The band edge of a layered potential

(a) A particle on the line has H = −d²/dx² + V (ħ²/2m = 1). V is periodic, and each period has layers of widths w = (1/4, 1, 1/2) and heights h = (0, 4, 1). Enclose the bottom E₀ of the spectrum.
(b) As in (a), with h = (0, 6, 1).

Bounds are rounded outwards (lower ones down, upper ones up), the free gap is rounded down, and the rank-one test's sum is rounded up. Percentages come from the rounded numbers as printed.

(a) The bottom belongs to a periodic function, and H ≥ V + W′ − W² for any W. The mean of V is μ = (4 + 1/2)/(7/4) = 18/7, an upper bound. With W′ = μ − V, W passes the interfaces at 0, 9/14, −11/14, 0 plus a constant, so centring it gives E₀ ≥ 18/7 − (5/7)² = 101/49 > 2.06122.

On one period −d²/dx² ≥ Δ(1 − |1⟩⟨1|), with Δ ≤ 4π²/(Σw)², the free gap, and |1⟩ the normalized constant. By Cauchy–Schwarz, H ≥ E if E < Δ and Σw/(h + Δ − E) ≤ Σw/Δ. Here 64π²/49 > 25/2 = Δ, and E = 7/3 passes the rank-one test: 3/122 + 6/85 + 3/67 ≤ 0.139955 ≤ 7/50. So E₀ ≥ 7/3 > 2.33333.

For an upper bound let g be periodic with mean zero and g″ = V − μ, so that ∫Vg = −∫g′². At depth t in each layer, the first-order correction is
  g = 5/32 − 3t/28 − 9t²/7: ∫g′² = 171/3136, ∫g² = 3629/1003520
  g = 11/224 − 3t/4 + 5t²/7: ∫g′² = 403/2352, ∫g² = 229/21504
  g = 3/224 + 19t/28 − 11t²/14: ∫g′² = 313/4704, ∫g² = 11843/1505280
In all ∫g′² = 131/448, ∫g² = 3173/143360 and ∫(V − μ)g² = −809/125440. So 1 + g gives E₀ ≤ 18/7 + (−131/448 − 809/125440)/(7/4 + 3173/143360) < 2.40279.

So 2.33333 ≤ E₀ ≤ 2.40279, a gap of 41% of the depth below V's mean (0.169). Numerically (uncertified) E₀ ≈ 2.402642. On the same scale the lower bounds 2.06122 and 2.33333 miss it by 202% and 41%, and the upper bounds 2.57143 and 2.40279 by 100% and 0.088%.

(b) The mean of V is μ = (6 + 1/2)/(7/4) = 26/7, an upper bound. With W′ = μ − V, W passes the interfaces at 0, 13/14, −19/14, 0 plus a constant, so centring it gives E₀ ≥ 26/7 − (8/7)² = 118/49 > 2.4081.

Here 64π²/49 > 25/2 = Δ, and E = 25/8 passes the rank-one test: 2/75 + 8/123 + 4/83 ≤ 0.139901 ≤ 7/50. So E₀ ≥ 25/8 = 3.125.

At depth t in each layer, the first-order correction is
  g = 55/224 − t/4 − 13t²/7: ∫g′² = 1369/9408, ∫g² = 1203/143360
  g = 15/224 − 33t/28 + 8t²/7: ∫g′² = 1027/2352, ∫g² = 6861/250880
  g = 1/32 + 31t/28 − 19t²/14: ∫g′² = 793/4704, ∫g² = 31963/1505280
In all ∫g′² = 1009/1344, ∫g² = 24503/430080 and ∫(V − μ)g² = −1979/75264. So 1 + g gives E₀ ≤ 26/7 + (−1009/1344 − 1979/75264)/(7/4 + 24503/430080) < 3.2843.

So 3.1250 ≤ E₀ ≤ 3.2843, a gap of 37% of the depth below V's mean (0.431). Numerically (uncertified) E₀ ≈ 3.28352. On the same scale the lower bounds 2.4081 and 3.1250 miss it by 203% and 37%, and the upper bounds 3.7143 and 3.2843 by 100% and 0.18%.